Anisotropic Rabi model with a Kerr term: bounds on ⟨a†a⟩

A doublet (σz = ±1, σ₊ = σ₋† = |↑⟩⟨↓|) couples to an untruncated oscillator a. In units of a's quantum,
H = a†a + 0.25σz + 0.1a†²a² + 1.5(aσ₊ + a†σ₋) + (a†σ₊ + aσ₋).
Enclose ⟨a†a⟩ in the lowest of the states that H connects to |0,↓⟩ (no quanta).

Bounds are rounded outwards (lower ones down, upper ones up), and pivots are rounded down. Widths come from the printed numbers.

aσ₊ annihilates |0,↓⟩, and a†σ₊ and a†σ₋ alternately generate |0,↓⟩, |1,↑⟩, |2,↓⟩, |3,↑⟩, |4,↓⟩, …. In this chain d(n) = ⟨n|H|n⟩ and β(n) = ⟨n−1|H|n⟩², counting sites from 0.
|2j,↓⟩: d(2j) = 2j − 0.25 + 0.1(2j)(2j−1) = 0.4j² + 1.8j − 0.25, β(2j) = 2.25(2j).
|2j+1,↑⟩: d(2j+1) = (2j+1) + 0.25 + 0.1(2j+1)(2j) = 0.4j² + 2.2j + 1.25, β(2j+1) = 2j+1.
Thus d = −0.25, 1.25, 1.95, 3.85, 4.95, 7.25, 8.75, 11.45, … and β = 0, 1, 4.5, 3, 9, 5, 13.5, 7, ….

The lowest state is a trial state for H + εa†a, whose lowest level therefore obeys E(ε) ≤ E(0) + ε⟨a†a⟩. So E(0) is needed from above, and E(±ε) from below. The state ψ = (87, −100, 84, −40, 21, −6, 2) has Σψ² = 26706 and Σdψ² = −1892.25 + 12500 + 13759.2 + 6160 + 2182.95 + 261 + 35 = 33005.9, and the links subtract 2(8700√1 + 8400√4.5 + 3360√3 + 840√9 + 126√5 + 12√13.5) ≥ 70369.2, so ⟨H⟩ ≤ (33005.9 − 70369.2)/26706 ≤ −1.399. Its own value of a†a, (10000 + 14112 + 4800 + 1764 + 180 + 24)/26706 ≈ 1.16, is no bound.

For ε = 0.05, d(2j) = 0.4j² + 1.9j − 0.25 and d(2j+1) = 0.4j² + 2.3j + 1.3. For any weight q > 0, a link can lower the energy by at most qψ(n)² + (β/q)ψ(n−1)², by a completed square. So H ≥ diag R, with R(n) = d(n) − q(n) − β(n+1)/q(n+1) and q(0) = 0. The weights q(2j) = 1.25(2j) and q(2j+1) = 1.25(2j+1) give
R(2j) = 0.4j² + 1.9j − 0.25 − 1.25(2j) − 0.8 = 0.4j² − 0.6j − 1.05,
R(2j+1) = 0.4j² + 2.3j + 1.3 − 1.25(2j+1) − 1.8 = 0.4j² − 0.2j − 1.75.
Beyond site 6, R(n) ≥ R(7) = 1.25 ≥ x = −1.3434, so there the pivots of H − x, eliminated inwards by p(n) = d(n) − x − β(n+1)/p(n+1), are at least q(n). From q(7) = 8.75, rounding down:
p(6): 10.3934 − 7/8.75 → 9.5934
p(5): 8.8434 − 13.5/9.5934 → 7.4361
p(4): 6.4934 − 5/7.4361 → 5.821
p(3): 5.3434 − 9/5.821 → 3.7972
p(2): 3.3934 − 3/3.7972 → 2.6033
p(1): 2.6434 − 4.5/2.6033 → 0.9148
p(0): 1.0934 − 1/0.9148 → 0.0002
All are positive, so E(0.05) ≥ −1.3434.

For ε = −0.05, d(2j) = 0.4j² + 1.7j − 0.25 and d(2j+1) = 0.4j² + 2.1j + 1.2. The same q gives R(2j) = 0.4j² − 0.8j − 1.05 and R(2j+1) = 0.4j² − 0.4j − 1.85. Beyond site 6, R(n) ≥ R(7) = 0.55 ≥ x = −1.459, and from q(7) = 8.75:
p(6): 9.909 − 7/8.75 → 9.109
p(5): 8.459 − 13.5/9.109 → 6.9769
p(4): 6.209 − 5/6.9769 → 5.4923
p(3): 5.159 − 9/5.4923 → 3.5203
p(2): 3.309 − 3/3.5203 → 2.4567
p(1): 2.659 − 4.5/2.4567 → 0.8272
p(0): 1.209 − 1/0.8272 → 0.0001
So E(−0.05) ≥ −1.459.

Hence ⟨a†a⟩ ≥ (−1.3434 + 1.399)/0.05 = 1.112 and ⟨a†a⟩ ≤ (−1.399 + 1.459)/0.05 = 1.2. With more digits in the energies, and ⟨a†a⟩ ≈ 1.16 as the scale:
last site kept | ε | lower | upper | width/⟨a†a⟩
3 | ±0.1 | 0.29 | 1.97 | 1.4
3 | ±0.01 | −6.7 | 9.0 | 14
3 | ±0.001 | −77 | 80 | 135
6 | ±0.1 | 1.08 | 1.24 | 0.14
6 | ±0.01 | 1.130 | 1.181 | 0.044
6 | ±0.001 | 0.97 | 1.34 | 0.32
11 | ±0.1 | 1.08 | 1.23 | 0.13
11 | ±0.01 | 1.148 | 1.163 | 0.013
11 | ±0.001 | 1.1548 | 1.1563 | 0.0013

The curvature −E″(0) ≈ 1.4 adds about 1.4|ε| to the width at small ε, while errors in the energies are divided by |ε|. From the row with last site 11 and ε = ±0.001, 1.1548 ≤ ⟨a†a⟩ ≤ 1.1563.